Choosing moments to bound the energy of a C₁₂H₁₂ hydrocarbon with one square in the Pariser–Parr–Pople model

The molecule is C₁₂H₁₂, with the SMILES C=CC=C(C=C)C(=C)C1=CC=C1. Its 12 carbons, numbered in that order, have one π orbital each, and the 12 bonds are 1–2–3–4–5–6, 7–8, 9–10–11–12, 4–7, 7–9 and 9–12. The Hamiltonian is H = −Σ tᵢⱼhᵢⱼ + U Σ nᵢ↑nᵢ↓ + Σ Vᵢⱼ(nᵢ − 1)(nⱼ − 1), where hᵢⱼ = Σσ (c†ᵢσ cⱼσ + h.c.) hops along a bond. The hopping tᵢⱼ is 2.6 eV on 1–2, 3–4, 5–6 and 7–8, 2.2 eV on 2–3, 4–5, 4–7 and 7–9, and 2.4 eV on the other bonds, with U = 11.13 eV. The geometry is idealized as flat, with bonds of 1.4 Å, regular rings, radial bonds from the rings and 120° angles in the chains; 1–2–3–4, 2–3–4–7, 3–4–5–6, 3–4–7–8 and 4–7–9–10 are trans. The last sum has each pair of atoms once. At r Å apart, Vᵢⱼ is the Mataga–Nishimoto form U/(1 + Ur/14.4) rounded to 0.01 eV, which at the shortest distances gives 5.35 eV at 1.40 Å, 4.40 eV at 1.98 Å and 3.87 eV at 2.425 Å.

E₀ is the lowest energy of this finite lattice model with 12 π electrons. Which of 10 families of constraints raise a lower bound on it most?

Bounds are rounded outwards (lower ones down, upper ones up), and in the table of candidates, shares between 1.5% and 2% are rounded down. Unless stated otherwise, gaps and percentages come from the printed numbers.

The Hückel levels are ±5.448, ±4.545, ±3.218, ±2.712, ±1.183 and 0 (twice) eV, so 12 free electrons leave an open shell, with two in the two orbitals at 0 eV, at a total of −34.21 eV. With the interaction, the best determinant found, which breaks spin symmetry with |n↑ − n↓| up to 0.71, gives E₀ ≤ −18.7682 eV, and a Lanczos vector of spin 0 over 853,776 determinants gives E₀ ≤ −21.2503 eV. Their difference, 2.4821 eV, serves as the correlation energy.

A ground state makes the matrix ⟨A†B⟩ positive semidefinite for A, B in any list of operators, and has ⟨A†(Σnᵢ − 12)⟩ = 0, so the least ⟨H⟩ under these conditions is a lower bound. The first list has 1, cᵢσ, nᵢ, nᵢ↑nᵢ↓, cᵢ↑cᵢ↓, the spins Sᵢ and their adjoints. Averaging over spin rotations and particle–hole conjugation leaves 312 unknown moments, and the bound is −34.2105 eV, which up to rounding is no better than dropping the interaction. No state has the optimal moments found. They make atom 2 empty, single and double with probabilities p₀ = 0.000, p₁ = 1.000 and p₂ = 0.000, for which Cauchy–Schwarz limits √(⟨h₁₂⟩² + ⟨h₂₃⟩²) to √(8p₁)(√p₀ + √p₂) = 0.00, yet they have √(1.797² + 0.862²) = 1.99.

At atom 4 the equations of motion are
  [c₄↑, H] = −2.6c₃↑ − 2.2c₅↑ − 2.2c₇↑ + 11.13n₄↓c₄↑ + φc₄↑,
  [n₄↓c₄↑, H] = 11.13n₄↓c₄↑ + φn₄↓c₄↑ − 2.6(n₄↓c₃↑ − S⁻₄c₃↓ + c†₃↓c₄↑c₄↓) − 2.2(n₄↓c₅↑ − S⁻₄c₅↓ + c†₅↓c₄↑c₄↓) − 2.2(n₄↓c₇↑ − S⁻₄c₇↓ + c†₇↓c₄↑c₄↓),
where φ = 5.35(n₃ − 1) + 5.35(n₅ − 1) + 5.35(n₇ − 1) + 3.87(n₂ − 1) + … is the potential of the other atoms.
They suggest some of these 10 candidates, each taken together with adjoints, spin-rotated images and i ↔ j:
- Hubbard operators: nᵢ↓cᵢ↑ on the 12 atoms
- bond hops: c†ᵢσ cⱼσ′ on the 12 bonds
- spin-dressed electrons: Sᶻᵢcⱼ↑ + S⁻ᵢcⱼ↓ on the 12 bonds
- charge-dressed electrons: nᵢcⱼ↑ on the 12 bonds
- pair-dressed holes: c†ⱼ↓cᵢ↑cᵢ↓ on the 12 bonds
- assisted hops: Σσ (nᵢ,−σ − ½)c†ᵢσ cⱼσ on the 12 bonds
- distant spin dressings: Sᶻᵢcₖ↑ + S⁻ᵢcₖ↓ on the 13 pairs i, k two bonds apart
- distant charge dressings: nᵢcₖ↑ on the 13 pairs i, k two bonds apart
- three-site density matrices: ρ ⪰ 0 on the 15 connected triples
- stationarity conditions: ⟨[H, A†B]⟩ = 0, true of any eigenstate, for A and B of the form cᵢ↑ or nᵢ↓cᵢ↑

Each round tries every candidate left. The table gives the share of the remaining gap that it closes, and the best is kept. A row ends when its family is kept. We stop after six rounds. Figures for sets whose bounds aren't printed use unrounded values.

candidate | round 1 | round 2 | round 3 | round 4 | round 5 | round 6
Hubbard operators | 74% | 32% | 48% | 24%
bond hops | 79%
spin-dressed electrons | 0% | 42%
charge-dressed electrons | 55% | 5% | 34% | 11% | 22% | 20%
pair-dressed holes | 47% | 11% | 34% | 12% | 19% | 13%
assisted hops | 42% | 31% | 47% | 23% | 14% | 16%
distant spin dressings | 0% | 4% | 1.7% | 7% | 24%
distant charge dressings | 0% | 0% | 0.4% | 4% | 20% | 15%
three-site density matrices | 68% | 33% | 63%
stationarity conditions | 0% | 0% | 0% | 0% | 0% | 0%

round | added | moments | largest block | seconds for the kept set | E₀ ≥ | gap/correlation energy
1 | bond hops | 679 | 25 | 0.4 | −24.0065 | 111%
2 | spin-dressed electrons | 913 | 36 | 0.7 | −22.8379 | 64%
3 | three-site density matrices | 1344 | 36 | 2.5 | −21.8451 | 24%
4 | Hubbard operators | 1492 | 48 | 3.0 | −21.6998 | 18%
5 | distant spin dressings | 2120 | 74 | 7.1 | −21.5938 | 14%
6 | charge-dressed electrons | 2800 | 98 | 14 | −21.5239 | 11%

The spin-dressed electrons work together with the bond hops: they raise the bound by under 0.001 eV in round 1, but by 1.1686 eV in round 2. Once the bond hops are in, the gain from Hubbard operators falls from 9.633 eV to 0.876 eV. Leaving one family out of the final set multiplies its gap by 2.8 (bond hops), 1.91 (spin-dressed electrons), 1.49 (three-site density matrices), 1.73 (Hubbard operators), 1.28 (distant spin dressings) and 1.26 (charge-dressed electrons).

Here are some uncertified moments of the optima found, beside the trial state's. Some spin correlations are left out.

moment | round 1 | round 2 | round 6 | trial state
⟨n₁↑n₁↓⟩ | 0.120 | 0.120 | 0.125 | 0.127
⟨n₂↑n₂↓⟩ | 0.139 | 0.140 | 0.148 | 0.148
⟨n₃↑n₃↓⟩ | 0.131 | 0.136 | 0.145 | 0.146
⟨n₄↑n₄↓⟩ | 0.143 | 0.150 | 0.160 | 0.160
⟨n₅↑n₅↓⟩ | 0.139 | 0.141 | 0.146 | 0.147
⟨h₁₂⟩ | 1.546 | 1.562 | 1.602 | 1.636
⟨h₂₃⟩ | 0.847 | 0.818 | 0.733 | 0.676
⟨h₃₄⟩ | 1.374 | 1.389 | 1.442 | 1.482
⟨h₄₅⟩ | 0.797 | 0.771 | 0.672 | 0.629
⟨h₄₇⟩ | 0.802 | 0.757 | 0.667 | 0.598
⟨S₁·S₂⟩ | – | −0.454 | −0.476 | −0.490
⟨S₂·S₃⟩ | – | −0.137 | −0.122 | −0.098
⟨S₃·S₄⟩ | – | −0.350 | −0.392 | −0.400
⟨S₄·S₅⟩ | – | −0.109 | −0.098 | −0.082

The mean occupations per one-electron orbital, each rounded on its own, are:

level | round 1 | round 2 | round 6 | trial state
−5.448 | 1.984 | 1.958 | 1.930 | 1.929
−4.545 | 1.953 | 1.937 | 1.920 | 1.917
−3.218 | 1.917 | 1.903 | 1.887 | 1.878
−2.712 | 1.929 | 1.899 | 1.873 | 1.865
−1.183 | 1.806 | 1.851 | 1.769 | 1.773
0.000 | 1.000 | 1.000 | 1.000 | 1.000
1.183 | 0.194 | 0.149 | 0.231 | 0.227
2.712 | 0.071 | 0.101 | 0.127 | 0.134
3.218 | 0.083 | 0.097 | 0.113 | 0.122
4.545 | 0.047 | 0.063 | 0.080 | 0.084
5.448 | 0.015 | 0.042 | 0.070 | 0.071

With the multipliers checked in interval arithmetic, the families kept give −21.5239 ≤ E₀ ≤ −21.2503 eV.